A lower bound worked in full for triplet bromocarbene (HCBr) with C–H at 2.2 Å, (4e, 4o)

The model geometry, chosen for the triplet, is Cs, with these bond lengths in Å: C–Br 1.81; C–H 1.09. Angle: H–C–Br 128°. From there C–H is set to 2.2 Å, the pieces moving rigidly. H is the Coulomb Hamiltonian of 4 electrons in the 4 natural orbitals of a ³A″ CASSCF/cc-pVDZ solution, with 19 inner orbitals (14 a′, 5 a″) kept full.

Orbitals (Cs labels; main atomic weights):
1 (a′): on C; C 2s 68%, C 2p 24%
2 (a′): on H; H 1s 85%
3 (a″): C 2pπ
4 (a′): mixed; C 2p 83%

With E_pq = Σ_σ a†_pσ a_qσ, and leaving out the constant energy of the nuclei and inner orbitals, H = Σ h_pq E_pq + ½ Σ (pq|rs)(E_pq E_rs − δ_qr E_ps). The integrals below, rounded to whole millihartrees (mEh), define this finite model, whose lower bounds say nothing about the continuum. Those not related to them by permutation symmetry are zero.
h₁₁ = −1886, h₂₂ = −1265, h₃₃ = −1577, h₄₄ = −1564, h₁₂ = −97, h₁₄ = −66, h₂₄ = 124
(11|11) = 570, (22|22) = 540, (33|33) = 545, (44|44) = 569, (11|22) = 307, (11|33) = 500, (11|44) = 531, (22|33) = 254, (22|44) = 308, (33|44) = 497
(12|12) = 50, (13|13) = 81, (14|14) = 95, (23|23) = 8, (24|24) = 55, (34|34) = 26
(11|12) = 69, (11|14) = 26, (11|24) = −55, (12|14) = −21, (12|22) = −71, (12|24) = −47, (12|33) = 72, (12|44) = 61, (13|23) = 22, (14|22) = 2, (14|24) = 19, (14|33) = 15, (14|44) = 25, (22|24) = 87, (23|34) = −6, (24|33) = −63, (24|44) = −61

Enclose its lowest triplet energy E by a trial state and a certificate short enough to check.

Energy bounds are rounded outwards (lower ones down, upper ones up), and floors on eigenvalues and the certificate's constant are rounded down. Gaps come from the printed energies.

The determinant Φ with occupations |2110⟩ and parallel open spins has E₀ = 2h₁₁ + h₂₂ + h₃₃ + (11|11) + 2(11|22) + 2(11|33) + (22|33) − (12|12) − (13|13) − (23|23) = −4315. These orthogonal functions have its spin:
E₄₁²Φ/2, with coupling to Φ (14|14) = 95, lies −2h₁₁ + 2h₄₄ − (11|11) + (44|44) − 2(11|22) − 2(11|33) + 2(22|44) + 2(33|44) + (12|12) + (13|13) − (24|24) − (34|34) = 689 above it
E₄₂E₂₁Φ, with squared norm 2 and coupling to Φ h₁₄ + (11|14) + (12|24) + (14|22) + (14|33) = −70
E₃₁E₄₃Φ, with squared norm 2 and coupling to Φ −h₁₄ − (11|14) + (12|24) − (14|22) − (14|33) = −24
E₂₁E₄₁Φ, with coupling to Φ (12|14) = −21
E₄₁E₄₂Φ, with coupling to Φ (14|24) = 19
On Φ and these, H − E₀ has the lower triangle [0; 95, 689; −70, 70, 609; −24, 24, −27, 713; −21, 87, 95, 13, 716; 19, −56, −83, −15, 47, 647]. The coefficients 1, −0.15, 0.12, 0.04, 0.03, −0.03 give E ≤ −4315 − 26.0704/1.0563 ≤ −4339.68. Full CI, which is numerically exact, gives E ≤ −4342.345, so the correlation energy E₀ − E is 27.345 mEh.

On 4 electrons, H is a sum over pairs of K = (h + h′)/3 + v, where h and h′ act on the pair's two electrons and v is their repulsion. A triplet has on average 2 singlet and 4 triplet pairs. Each costs at least K's lowest eigenvalue for its spin (the D condition). The normalized pair 11 has 2×(−1886)/3 + 570 = −687.3, and 12 has (−1886 − 1265)/3 + 307 ± 50. Here are K's blocks, as rounded lower triangles, each with a floor on its eigenvalues that was proved by exact elimination.
Singlet 11, 12, 14, 22, 24, 33, 44: [−687.3; 51.9, −693.3; 5.7, −34.7, −524.0; 50.0, −146.1, −66.5, −303.3; −29.7, −67.0, 47.7, 181.5, −580.0; 81.0, 31.1, 0, 8.0, −8.5, −506.3; 95.0, 26.9, 4.2, 55.0, −27.8, 26.0, −473.7] ≥ −802.8
Singlet 13, 23, 34: [−573.3; 61.7, −685.3; −7.0, −27.7, −524.0] ≥ −715.3
Triplet 12, 14, 24: [−793.3; 7.3, −714.0; −27.0, 9.7, −690.0] ≥ −801.0
Triplet 13, 23, 34: [−735.3; 17.7, −701.3; 7.0, 15.7, −576.0] ≥ −742.9
So E ≥ −2×802.8 − 4×801.0 = −4809.6, a gap of 1709% of the correlation energy.

Holes give the Q condition. The full shell has the Fock elements F₁₁ = −1886 + 570 + 2×307 − 50 + 2×500 − 81 + 2×531 − 95 = 1134, F₂₂ = −1265 + 540 + 2×307 − 50 + 2×254 − 8 + 2×308 − 55 = 900, F₃₃ = −1577 + 545 + 2×500 − 81 + 2×254 − 8 + 2×497 − 26 = 1355, F₄₄ = −1564 + 569 + 2×531 − 95 + 2×308 − 55 + 2×497 − 26 = 1501, F₁₂ = 126, F₁₄ = 66 and F₂₄ = −59, and the energy tr(h + F) = −1402. Its 4 holes have −F for h and the same repulsion, and form 2 singlet and 4 triplet pairs.
Singlet 11, 12, 14, 22, 24, 33, 44: [−186.0; 38.2, −321.0; 5.7, −56.3, −252.3; 50.0, −159.8, −66.5, −60.0; −29.7, −67.0, 38.0, 150.8, −437.3; 81.0, 31.1, 0, 8.0, −8.5, −358.3; 95.0, 26.9, 4.2, 55.0, −58.5, 26.0, −431.7] ≥ −553.7
Singlet 13, 23, 34: [−248.7; 52.0, −489.7; −7.0, −49.3, −429.0] ≥ −523.9
Triplet 12, 14, 24: [−421.0; −14.3, −442.3; −27.0, 0, −547.3] ≥ −553.0
Triplet 13, 23, 34: [−410.7; 8.0, −505.7; 7.0, 37.3, −481.0] ≥ −532.7
So E ≥ −1402 − 2×553.7 − 4×553.0 = −4721.4, a gap of 1386%.

Subtracting squares first does better. Let γ_pq = ⟨E_pq⟩ and Γ_pq,rs = Σ_στ ⟨a†_pσ a†_qτ a_sτ a_rσ⟩ = Γ_qp,sr = Γ_rs,pq in a real state, so that ⟨H⟩ = Σ h_pq γ_pq + ½ Σ (pr|qs) Γ_pq,rs. ‖B‖² is ⟨B†B⟩ summed over any spin components, and P†_pq = a†_p↑a†_q↓ + a†_q↑a†_p↓ (one term if p = q).
s₁ = ‖P†₂₂ − 0.58P†₁₂ + 0.15P†₂₄‖² = 1.7178 − 0.3364γ₁₁ − 1.3589γ₂₂ − 0.0225γ₄₄ + 1.16γ₁₂ + 0.174γ₁₄ − 0.3γ₂₄ + 0.3364Γ₁₂,₁₂ + 0.3364Γ₁₂,₂₁ + 0.5Γ₂₂,₂₂ + 0.0225Γ₂₄,₂₄ + 0.0225Γ₂₄,₄₂ − 1.16Γ₁₂,₂₂ − 0.174Γ₁₂,₂₄ − 0.174Γ₁₂,₄₂ + 0.3Γ₂₂,₂₄
s₂ = ‖P†₁₁ + 0.69P†₃₃ + 0.24P†₄₄‖² = 1.5337 − γ₁₁ − 0.4761γ₃₃ − 0.0576γ₄₄ + 0.5Γ₁₁,₁₁ + 0.23805Γ₃₃,₃₃ + 0.0288Γ₄₄,₄₄ + 0.69Γ₁₁,₃₃ + 0.24Γ₁₁,₄₄ + 0.1656Γ₃₃,₄₄
s₃ = ‖P†₁₄ − 0.74P†₂₂‖² = 2.5476 − γ₁₁ − 0.5476γ₂₂ − γ₄₄ + Γ₁₄,₁₄ + Γ₁₄,₄₁ + 0.2738Γ₂₂,₂₂ − 1.48Γ₁₄,₂₂
s₄ = ‖P†₁₃ + 0.37P†₂₃ − 0.03P†₃₄‖² = 2.2756 − γ₁₁ − 0.1369γ₂₂ − 1.1378γ₃₃ − 0.0009γ₄₄ − 0.74γ₁₂ + 0.06γ₁₄ + 0.0222γ₂₄ + Γ₁₃,₁₃ + Γ₁₃,₃₁ + 0.1369Γ₂₃,₂₃ + 0.1369Γ₂₃,₃₂ + 0.0009Γ₃₄,₃₄ + 0.0009Γ₃₄,₄₃ + 0.74Γ₁₃,₂₃ + 0.74Γ₁₃,₃₂ − 0.06Γ₁₃,₃₄ − 0.06Γ₁₃,₄₃ − 0.0222Γ₂₃,₃₄ − 0.0222Γ₂₃,₄₃
s₅ = ‖P†₂₂ + 0.45P†₁₁ + 0.11P†₄₄‖² = 1.2146 − 0.2025γ₁₁ − γ₂₂ − 0.0121γ₄₄ + 0.10125Γ₁₁,₁₁ + 0.5Γ₂₂,₂₂ + 0.00605Γ₄₄,₄₄ + 0.45Γ₁₁,₂₂ + 0.0495Γ₁₁,₄₄ + 0.11Γ₂₂,₄₄
s₆ = ‖P†₁₁ + 0.75P†₁₂ − 0.33P†₂₄ + 0.27P†₄₄‖² = 2.4157 − 1.5625γ₁₁ − 0.6714γ₂₂ − 0.1818γ₄₄ − 1.5γ₁₂ + 0.495γ₁₄ + 0.1782γ₂₄ + 0.5Γ₁₁,₁₁ + 0.5625Γ₁₂,₁₂ + 0.5625Γ₁₂,₂₁ + 0.1089Γ₂₄,₂₄ + 0.1089Γ₂₄,₄₂ + 0.03645Γ₄₄,₄₄ + 1.5Γ₁₁,₁₂ − 0.66Γ₁₁,₂₄ + 0.27Γ₁₁,₄₄ − 0.495Γ₁₂,₂₄ − 0.495Γ₁₂,₄₂ + 0.405Γ₁₂,₄₄ − 0.1782Γ₂₄,₄₄
s₇ = ‖E₁₄ + 0.65E₂₂ − 0.62E₃₃ + 0.24E₄₁‖² = 0.0576γ₁₁ + 0.4225γ₂₂ + 0.3844γ₃₃ + γ₄₄ + 1.0576Γ₁₄,₄₁ + 0.4225Γ₂₂,₂₂ − 0.806Γ₂₃,₂₃ + 0.3844Γ₃₃,₃₃ + 0.48Γ₁₁,₄₄ + 1.612Γ₁₂,₄₂ − 1.5376Γ₁₃,₄₃
s₈ = ‖E₁₃ + 0.36E₃₂ + 0.22E₃₄ + 0.05E₃₁‖² = 0.0025γ₁₁ + 0.1296γ₂₂ + γ₃₃ + 0.0484γ₄₄ + 0.036γ₁₂ + 0.022γ₁₄ + 0.1584γ₂₄ + 1.0025Γ₁₃,₃₁ + 0.1296Γ₂₃,₃₂ + 0.0484Γ₃₄,₄₃ + 0.1Γ₁₁,₃₃ + 0.72Γ₁₂,₃₃ + 0.036Γ₁₃,₃₂ + 0.022Γ₁₃,₃₄ + 0.44Γ₁₄,₃₃ + 0.1584Γ₂₃,₃₄
s₉ = ‖E₁₄ − 0.73E₁₂ + 0.27E₄₁ + 0.26E₄₂‖² = 0.0729γ₁₁ + 0.6005γ₂₂ + γ₄₄ + 0.1404γ₁₂ − 1.46γ₂₄ + 0.5329Γ₁₂,₂₁ + 1.0729Γ₁₄,₄₁ + 0.0676Γ₂₄,₄₂ − 0.3942Γ₁₁,₂₄ + 0.54Γ₁₁,₄₄ − 0.3796Γ₁₂,₂₄ − 1.46Γ₁₂,₄₁ + 0.52Γ₁₂,₄₄ + 0.1404Γ₁₄,₄₂
s₁₀ = ‖E₂₄ + 0.64E₁₄ − 0.31E₂₁ + 0.17E₄₁‖² = 0.125γ₁₁ + 1.4096γ₄₄ − 0.62γ₁₄ + 0.0961Γ₁₂,₂₁ + 0.4385Γ₁₄,₄₁ + Γ₂₄,₄₂ − 0.3968Γ₁₁,₂₄ + 0.2176Γ₁₁,₄₄ − 0.62Γ₁₂,₂₄ − 0.1054Γ₁₂,₄₁ + 0.34Γ₁₂,₄₄ + 1.28Γ₁₄,₄₂

In ⟨H⟩ − 155.6s₁ − 104.1s₂ − 77.6s₃ − 57s₄ − 107s₅ − 20s₆ − 15s₇ − 58s₈ − 25s₉ − 16s₁₀, these coefficients change:
constant: −1.7178×155.6 − 1.5337×104.1 − 2.5476×77.6 − 2.2756×57 − 1.2146×107 − 2.4157×20 ≥ −932.63
γ₁₁: −1886 + 0.3364×155.6 + 104.1 + 77.6 + 57 + 0.2025×107 + 1.5625×20 − 0.0576×15 − 0.0025×58 − 0.0729×25 − 0.125×16 ≈ −1546.87
γ₂₂: −1265 + 1.3589×155.6 + 0.5476×77.6 + 0.1369×57 + 107 + 0.6714×20 − 0.4225×15 − 0.1296×58 − 0.6005×25 ≈ −911.7
γ₃₃: −1577 + 0.4761×104.1 + 1.1378×57 − 0.3844×15 − 58 ≈ −1526.35
γ₄₄: −1564 + 0.0225×155.6 + 0.0576×104.1 + 77.6 + 0.0009×57 + 0.0121×107 + 0.1818×20 − 15 − 0.0484×58 − 25 − 1.4096×16 ≈ −1537.28
γ₁₂: −194 − 1.16×155.6 + 0.74×57 + 1.5×20 − 0.036×58 − 0.1404×25 ≈ −307.91
γ₁₄: −132 − 0.174×155.6 − 0.06×57 − 0.495×20 − 0.022×58 + 0.62×16 ≈ −163.75
γ₂₄: 248 + 0.3×155.6 − 0.0222×57 − 0.1782×20 − 0.1584×58 + 1.46×25 ≈ 317.16
Γ₁₁,₁₁: 285 − 0.5×104.1 − 0.10125×107 − 0.5×20 ≈ 212.12
Γ₁₂,₁₂: 307 − 0.3364×155.6 − 0.5625×20 ≈ 243.41
Γ₁₂,₂₁: 50 − 0.3364×155.6 − 0.5625×20 − 0.5329×25 − 0.0961×16 ≈ −28.45
Γ₁₃,₁₃: 500 − 57 = 443
Γ₁₃,₃₁: 81 − 57 − 1.0025×58 ≈ −34.15
Γ₁₄,₁₄: 531 − 77.6 = 453.4
Γ₁₄,₄₁: 95 − 77.6 − 1.0576×15 − 1.0729×25 − 0.4385×16 ≈ −32.3
Γ₂₂,₂₂: 270 − 0.5×155.6 − 0.2738×77.6 − 0.5×107 − 0.4225×15 ≈ 111.12
Γ₂₃,₂₃: 254 − 0.1369×57 + 0.806×15 ≈ 258.29
Γ₂₃,₃₂: 8 − 0.1369×57 − 0.1296×58 ≈ −7.32
Γ₂₄,₂₄: 308 − 0.0225×155.6 − 0.1089×20 ≈ 302.32
Γ₂₄,₄₂: 55 − 0.0225×155.6 − 0.1089×20 − 0.0676×25 − 16 ≈ 31.63
Γ₃₃,₃₃: 272.5 − 0.23805×104.1 − 0.3844×15 ≈ 241.95
Γ₃₄,₃₄: 497 − 0.0009×57 ≈ 496.95
Γ₃₄,₄₃: 26 − 0.0009×57 − 0.0484×58 ≈ 23.14
Γ₄₄,₄₄: 284.5 − 0.0288×104.1 − 0.00605×107 − 0.03645×20 ≈ 280.13
Γ₁₁,₁₂: 138 − 1.5×20 = 108
Γ₁₁,₂₂: 50 − 0.45×107 = 1.85
Γ₁₁,₂₄: −42 + 0.66×20 + 0.3942×25 + 0.3968×16 ≈ −12.6
Γ₁₁,₃₃: 81 − 0.69×104.1 − 0.1×58 ≈ 3.37
Γ₁₁,₄₄: 95 − 0.24×104.1 − 0.0495×107 − 0.27×20 − 0.48×15 − 0.54×25 − 0.2176×16 ≈ 35.14
Γ₁₂,₂₂: −142 + 1.16×155.6 ≈ 38.5
Γ₁₂,₂₄: −94 + 0.174×155.6 + 0.495×20 + 0.3796×25 + 0.62×16 ≈ −37.62
Γ₁₂,₃₃: 44 − 0.72×58 = 2.24
Γ₁₂,₄₁: −42 + 1.46×25 + 0.1054×16 ≈ −3.81
Γ₁₂,₄₂: 4 + 0.174×155.6 + 0.495×20 − 1.612×15 ≈ 16.79
Γ₁₂,₄₄: 38 − 0.405×20 − 0.52×25 − 0.34×16 = 11.46
Γ₁₃,₂₃: 144 − 0.74×57 = 101.82
Γ₁₃,₃₂: 44 − 0.74×57 − 0.036×58 ≈ −0.27
Γ₁₃,₃₄: 0.06×57 − 0.022×58 ≈ 2.14
Γ₁₃,₄₃: 30 + 0.06×57 + 1.5376×15 ≈ 56.48
Γ₁₄,₂₂: −94 + 1.48×77.6 ≈ 20.85
Γ₁₄,₃₃: −0.44×58 = −25.52
Γ₁₄,₄₂: 38 − 0.1404×25 − 1.28×16 = 14.01
Γ₂₂,₂₄: 174 − 0.3×155.6 = 127.32
Γ₂₂,₄₄: 55 − 0.11×107 = 43.23
Γ₂₃,₃₄: −12 + 0.0222×57 − 0.1584×58 ≈ −19.92
Γ₂₃,₄₃: −126 + 0.0222×57 ≈ −124.73
Γ₂₄,₄₄: −122 + 0.1782×20 ≈ −118.44
Γ₃₃,₄₄: 26 − 0.1656×104.1 ≈ 8.76
Sharing each, unrounded, among its equal moments gives new integrals, and a new K.
Singlet 11, 12, 14, 22, 24, 33, 44: [−607.01; 3.79, −604.57; −1.83, −4.05, −606.95; 1.85, −45.36, 14.74, −385.57; −8.91, −37.70, 16.69, 164.78, −482.37; 3.37, 1.58, −18.05, 8.00, −8.49, −533.66; 35.14, 8.10, −3.24, 43.23, −8.99, 8.76, −464.60] ≥ −615.60
Singlet 13, 23, 34: [−615.55; −0.54, −561.72; 2.02, −19.47, −501.12] ≥ −615.59
Triplet 12, 14, 24: [−547.66; −0.23, −542.35; 0.09, 2.68, −545.64] ≥ −547.73
Triplet 13, 23, 34: [−547.26; −0.28, −547.08; 0.12, −0.45, −547.40] ≥ −547.74
So E ≥ −932.63 − 2×615.60 − 4×547.74 = −4354.79, a gap of 46%, and with the short trial state −4354.79 ≤ E ≤ −4339.68.

What each square buys, with the weights optimized afresh each time:
square | E ≥ with those up to it | E ≥ with all but it
s₁ | −4607 | −4527.7
s₂ | −4583 | −4423.4
s₃ | −4548 | −4411.9
s₄ | −4498.3 | −4407.1
s₅ | −4468.8 | −4440.6
s₆ | −4450.5 | −4385.9
s₇ | −4431.0 | −4382.3
s₈ | −4415.5 | −4426.9
s₉ | −4367.1 | −4415.5
s₁₀ | −4353.6 | −4367.1

A semidefinite program over all squares of aa, a†a† and a†a (DQG) certifies −4348.43 (a gap of 22%, in 0.02 s). Adding T1 and T2′, the sums of two squares of cubic operators whose three-electron terms cancel, gives −4342.425 (a gap of 0.29%, in 0.05 s).